Classical Heisenberg spins on the three-layer bcc(100) film, with J₁, J₂′ and J₂″

The infinite three-layer bcc(100) film consists of the integer points (x, y, z) with x ≡ y ≡ z mod 2 and z = 0, 2 (type A) or 1 (type B), with metric R² = x² + y² + z². Each site has a classical unit vector S in three dimensions, and H = Σ J Sᵢ·Sⱼ, counting each pair once, with couplings labelled by symmetry class.

class | R² | example | pairs per site
1 | 3 | (0,0,0) to (1,1,1), A–B | 8/3
2′ | 4 | (−1,1,1) to (1,1,1), B–B | 2/3
2″ | 4 | (0,0,0) to (0,0,2), A–A, Δz = ±2 | 1/3

Bound the ground-state energy per site, E₀, for (J₁, J₂′, J₂″) = (10, 7, 4), (6, 7, 5), (−5, 4, 2) and (3, 3, 1).

Decimal bounds are rounded outwards (lower ones down, upper ones up). Gaps come from the printed bounds.

The Luttinger–Tisza method relaxes |S| = 1 on every site to ⟨|S|²⟩ = 1 on average. The energy is then a quadratic form in Fourier modes, so E₀ ≥ min λ(k), where λ is the lowest eigenvalue of Λ = ½ Σ J e^(ik·r), summed over the separations r from one sublattice to another. Here k·r = ux + vy, and the sublattices are those of (0,0,0), (0,0,2) and (1,1,1). The nonzero upper entries are
Λ₁₂ = (1/2)J₂″
Λ₁₃ = Λ₂₃ = 2J₁ cos u cos v
Λ₃₃ = J₂′(cos 2u + cos 2v)

Symmetric points of the zone, with some exact eigenvalues, are:
k₁ = (0°, 0°): −J₂″/2, and two more
k₂ = (90°, 0°): −J₂″/2, 0, J₂″/2
k₃ = (90°, 90°): −2J₂′, −J₂″/2, J₂″/2

For (10, 7, 4), in terms of each class's mean C = ⟨Sᵢ·Sⱼ⟩, the energy per site is E = (80/3)C₁ + (14/3)C₂′ + (4/3)C₂″ ≥ −98/3. A squared sum of the spins a, b, c, … of a cluster is never negative, and averaging it over the cluster's symmetry images constrains these means. Brackets give the classes of its pairs. Elaborate squares can do better than simple ones, but are listed only where they match the best bound from λ.
On the triangle a (0,0,0), b (1,1,1), c (0,0,2) [ab, bc in class 1; ac in 2″], ⟨|a + 2b + c|²⟩ = 6 + 8C₁ + 2C₂″, so L₁ = 3 + 4C₁ + C₂″ ≥ 0.
On the triangle a (0,0,0), b (−1,1,1), c (1,1,1) [ab, ac in 1; bc in 2′], ⟨|2a + b + c|²⟩ = 6 + 8C₁ + 2C₂′, so L₂ = 3 + 4C₁ + C₂′ ≥ 0. So E + 62/3 = (4/3)L₁ + (14/3)L₂ + (8/3)(1 + C₁) ≥ 0.
In floating point, λ = −20.9137, −2, −14 at the symmetric points. The least found is −20.9137, at k₁. That is weaker than the bound so far. The eigenvector at (0°, 0°) would need |S|² in about the ratio 0.76 : 0.76 : 1 on the sublattices.
Lyons and Kaplan fix ⟨|S|²⟩ on each type of site, so a shift of Λ’s diagonal that sums to zero costs unit spins nothing. Adding −8/3 on A and 16/3 on B lifts the least λ to −62/3, at k₁.
Collinear spins at azimuth k·r + φ on the site at r (one φ for each sublattice), with k = (0°, 0°), φ = (0°, 0°, 180°), all at polar angle 90° (as whenever none is given), have C = (−1, 1, 1) and E = −62/3. So E₀ = −62/3. Relative to the size of the upper bound, the gaps were 58% (bonds) and 0 (squares).

For (6, 7, 5), E = 16C₁ + (14/3)C₂′ + (5/3)C₂″ ≥ −67/3.
On the sites of L₂, L₃ = ⟨|a + b + c|²⟩ = 3 + 4C₁ + 2C₂′ ≥ 0.
On the tetrahedron a (0,0,0), b (−1,1,1), c (1,1,1), d (0,0,2) [ab, ac, bd, cd in 1; bc in 2′; ad in 2″], ⟨|a + b + c + d|²⟩ = 4 + 8C₁ + 2C₂′ + 2C₂″, so L₄ = 2 + 4C₁ + C₂′ + C₂″ ≥ 0. So E + 31/3 = (2/3)L₃ + (10/3)L₄ + (5/3)(1 − C₂″) ≥ 0.
Here λ = −9.6682, −5/2, −14 at the symmetric points. The least found is −14, at k₃. That is weaker than the bound so far. The eigenvector at (90°, 90°) would need |S|² = (0, 0, 3) on the sublattices.
Adding −29/14 on A and 29/7 on B lifts the least λ to −69/7, at k₁ and k₃. A grid of N steps along each reciprocal period misses at most B(2π/N)²/8, where B sums bounds on Λ's second derivatives in those phases. With B = 26, the grid N = 8192 (refined only where needed, in interval arithmetic) has the least λ = −69/7, and so proves E₀ ≥ −9.8572.
Collinear spins with k = (0°, 0°), φ = (0°, 0°, 180°) have C = (−1, 1, 1) and E = −29/3. Coplanar spins with k = (90°, 90°), φ = (0°, 180°, 180°) and polar angles (0°, 0°, 149°) have C = (−0.85717, 0.46947, 1) and E ≤ −9.8571. So −9.8572 ≤ E₀ ≤ −9.8571. The gaps were 127% (bonds), 4.8% (squares) and 0.0010% (Lyons–Kaplan, all from the grid and rounding).

For (−5, 4, 2), E = −(40/3)C₁ + (8/3)C₂′ + (2/3)C₂″ ≥ −50/3.
On the sites of L₁, ⟨|a − 2b + c|²⟩ = 6 − 8C₁ + 2C₂″, so L₅ = 3 − 4C₁ + C₂″ ≥ 0.
On the sites of L₂, ⟨|2a − b − c|²⟩ = 6 − 8C₁ + 2C₂′, so L₆ = 3 − 4C₁ + C₂′ ≥ 0. So E + 10 = (2/3)L₅ + (8/3)L₆ ≥ 0.
Here λ = −10.0688, −1, −8 at the symmetric points. The least found is −10.0688, at k₁. That is weaker than the bound so far. The eigenvector at (0°, 0°) would need |S|² = (0.93, 0.93, 1.14) on the sublattices.
Adding −1 on A and 2 on B lifts the least λ to −10, at k₁.
Collinear spins with k = (0°, 0°), φ = (0°, 0°, 0°) have C = (1, 1, 1) and E = −10. So E₀ = −10. The gaps were 67% (bonds) and 0 (squares).

For (3, 3, 1), E = 8C₁ + 2C₂′ + (1/3)C₂″ ≥ −31/3. Better, E + 17/3 = 2L₄ + (5/3)(1 − C₂″) ≥ 0.
Here λ = −5.6698, −1/2, −6 at the symmetric points. The least found is −6, at k₃. That is weaker than the bound so far. The eigenvector at (90°, 90°) would need |S|² = (0, 0, 3) on the sublattices.
Adding −1/6 on A and 1/3 on B lifts the least λ to −17/3, at k₁ and k₃.
Collinear spins with k = (0°, 0°), φ = (0°, 0°, 180°) have C = (−1, 1, 1) and E = −17/3. So E₀ = −17/3. The gaps were 82% (bonds) and 0 (squares).